Temple and Schur bounds for Fe₄ as a sulfide-bridged cubane

All 4 sites are Fe³⁺ (s = 5/2). H = Σ J Sᵢ·Sⱼ over 6 bonds (model values, cm⁻¹):
J = 330 on 1–4
J = 300 on 1–2, 2–3, 3–4
J = 250 on 2–4
J = 200 on 1–3
Bound E(S), the lowest energy of total spin S, and find the ground state's spin.

Bounds are rounded outwards (lower ones down, upper ones up), and the squared elements w and the terms of Schur's sum are rounded up. Errors and differences come from the printed numbers.

With S(…) summing spins, H is H₀ = 200 S₁·S₃ + 250 S₂·S₄ + 300 S(1,3)·S(2,4) plus V = 30 S₁·S₄. If S(1,3) and S(2,4) have spins a and b, H₀ has Kambe's levels ε = −50 a(a+1) − 25 b(b+1) + 150 S(S+1) − 3937.5. Also 30 S₁·S₄ ≥ −30×(5/2)×(5/2 + 1) = −262.5.

By Weyl, a sector's nth level is at least its nth ε − 262.5; ρ is this bound for n = 2. Its first Kambe state has ⟨H⟩ = η ≥ E, where each bond of V adds J × projection factors × the dot product of the groups it joins. V's squared elements w to other states follow from 6j symbols, and only nonzero ones are listed. Temple gives E ≥ η − Σw/(ρ − η) if η < ρ. The Schur complement gives E ≥ L if L < ρ and Σ w/(ε − 262.5 − L) ≤ η − L.

S = 0, 6 multiplets: (a, b) = (5, 5) at ε = −6187.5, (4, 4) at −5437.5, (3, 3) at −4837.5, (2, 2) at −4387.5, …
  η = −6187.5 + 30×(1/2)×(1/2)×(−30) = −6412.5, and ρ = −5700.
  To (4, 4) at −5437.5: w = 30²×275/144 < 1719
  Temple: E ≥ −6412.5 − 1719/712.5 ≥ −6414.92.
  Schur: L = −6414.91 works, as 1719/714.91 ≤ 2.405 ≤ 2.41.

S = 1, 15 multiplets: (a, b) = (5, 5) at ε = −5887.5, (5, 4) at −5637.5, (4, 5) at −5387.5, (4, 4) at −5137.5, …
  η = −5887.5 + 30×(1/2)×(1/2)×(−29) = −6105, and ρ = −5900.
  To (5, 4) at −5637.5: w = 30²×3/8 = 337.5
  To (4, 5) at −5387.5: w = 30²×3/8 = 337.5
  To (4, 4) at −5137.5: w = 30²×11/6 = 1650
  Temple: E ≥ −6105 − 2325/205 ≥ −6116.35.
  Schur: L = −6109.67 works, as 337.5/209.67 + 337.5/459.67 + 1650/709.67 ≤ 1.6097 + 0.7343 + 2.3251 = 4.6691 ≤ 4.67.

Diagonalization certifies −6414.58781 ≤ E(0) ≤ −6414.58780. Errors from that upper end, relative to η − E ≈ −6412.5 + 6414.5878 = 2.0878, with Schur and Ritz keeping the lowest Kambe states exactly:
  Weyl: ≥ −6450 (1696%)
  Temple: ≥ −6414.92 (16%)
  1 state: ≥ −6414.91 (15%), ≤ −6412.5 (100%)
  2 states: ≥ −6414.5891 (0.062%), ≤ −6414.5780 (0.47%)
  3 states: ≥ −6414.58782 (<0.01%), ≤ −6414.58777 (<0.01%)
Second-order perturbation theory, −6412.5 − 1719/750 ≈ −6414.79, is too low by 9.7% of η − E.

For other spins Weyl gives E(2) ≥ −5550 from (5, 5), E(3) ≥ −4650 from (5, 5), E(4) ≥ −3450 from (5, 5), and no less for the rest. So S = 0 is lowest, by between −6109.67 + 6414.5878 = 304.9178 and −6105 + 6414.58781 = 309.58781 cm⁻¹.